Inner projections for two electrons on a 3-sphere

Two electrons on the surface of a 3-sphere in ℝ⁴ have H = −½(∇₁² + ∇₂²) + V, with V = 0.8/r along the chord r, for unit radius. For a radius of 0.8 bohr the energy is E/0.64 hartree. E is the lowest level of symmetry ¹P°, whose states are functions of r times z₁ + z₂.

Bounds are rounded outwards (lower ones down, upper ones up). Gaps come from the printed numbers.

Write the state as f(r) times the free state with orbital momenta 0 and 1. On f, H = 3/2 + K + V, and means ⟨…⟩ have the weight r²(4 − r²)^(3/2) on [0, 2]. Here Krᵏ = ¼k(k + 6) rᵏ − k(k + 1) rᵏ⁻², so Kr = −2/r + (7/4)r and Kr² = −6 + 4r². Its levels are 0, 4, 10, … ⟨Krᵏ⟩ = 0 and ⟨r⟩ = μ = (128/35)/π ≈ 1.164105 give ⟨r⁻¹⟩ = (7/8)μ, ⟨r²⟩ = 3/2, ⟨r³⟩ = (16/9)μ, ⟨r⁴⟩ = 3 and ⟨r⁵⟩ = (128/33)μ.

Schwarz's inequality gives V ≥ |g⟩⟨g|/⟨g²/V⟩ for any g. Choosing g = (K − ε)f makes this weaker repulsion solvable: it lifts as many of K's levels above ε as the quadratic form G = ⟨fg⟩ + ⟨g²/V⟩ has negative directions. Try f = 1 + (2/5)r, with Kf = −(4/5)/r + (7/10)r and 1/V = r/0.8:
⟨f²⟩ = ⟨1 + (4/5)r + (4/25)r²⟩ = 1 + (4/5)μ + 6/25 = 31/25 + (4/5)μ
⟨f Kf⟩ = ⟨−(4/5)/r − 8/25 + (7/10)r + (7/25)r²⟩ = −(7/10)μ − 8/25 + (7/10)μ + 21/50 = 1/10
⟨rf²⟩ = ⟨r + (4/5)r² + (4/25)r³⟩ = μ + 6/5 + (64/225)μ = 6/5 + (289/225)μ
⟨rf Kf⟩ = ⟨−4/5 − (8/25)r + (7/10)r² + (7/25)r³⟩ = −4/5 − (8/25)μ + 21/20 + (112/225)μ = 1/4 + (8/45)μ
⟨r(Kf)²⟩ = ⟨(16/25)/r − (28/25)r + (49/100)r³⟩ = (14/25)μ − (28/25)μ + (196/225)μ = (14/45)μ.
So G ≈ 0.55271 − 3.3137ε + 3.3690ε², negative from 0.213 to 0.771. Hence E − 3/2 ≥ 0.770. This f has the exact cusp, so (K + V)f = 8/25 + (7/10)r, with mean 0.78473 and variance 0.0101. Temple's bound with the free level 4 is 0.781.

At ε = 0.782, one level must be lifted:
f = 1 + 0.37r − 0.033r²
g = −0.74/r − 0.584 + 0.35816r − 0.106194r²
⟨fg⟩ ≈ ⟨−0.74/r − 0.8578 + 0.1665r + 0.045597r² − 0.051111r³ + 0.0035044r⁴⟩ ≈ −1.44460
⟨g²/V⟩ ≈ ⟨0.6845/r + 1.0804 − 0.23628r − 0.32645r² + 0.31539r³ − 0.095086r⁴ + 0.014096r⁵⟩ ≈ 1.44399.
G ≈ −0.00061 < 0, so E − 3/2 ≥ 0.782. Bazley's projection on 1, 2, 4, 8 and 16 of K's eigenfunctions gives 0.687, 0.747, 0.771, 0.7790 and 0.78148.

Building f from the first n of 1, r, r², …, with Rayleigh–Ritz in the same, encloses E − 3/2. Gaps are relative to V's shift of this level, about 0.782.
n | lower | upper | gap | time
2 | 0.7804 | 0.7827 | 0.29% | 8 ms
3 | 0.782338 | 0.782411 | 0.0093% | 10 ms
4 | 0.7824037 | 0.7824067 | 0.00038% | 10 ms
6 | 0.7824065105 | 0.7824065156 | 6.5×10⁻⁷% | 20 ms
So 2.2824065105 ≤ E ≤ 2.2824065156.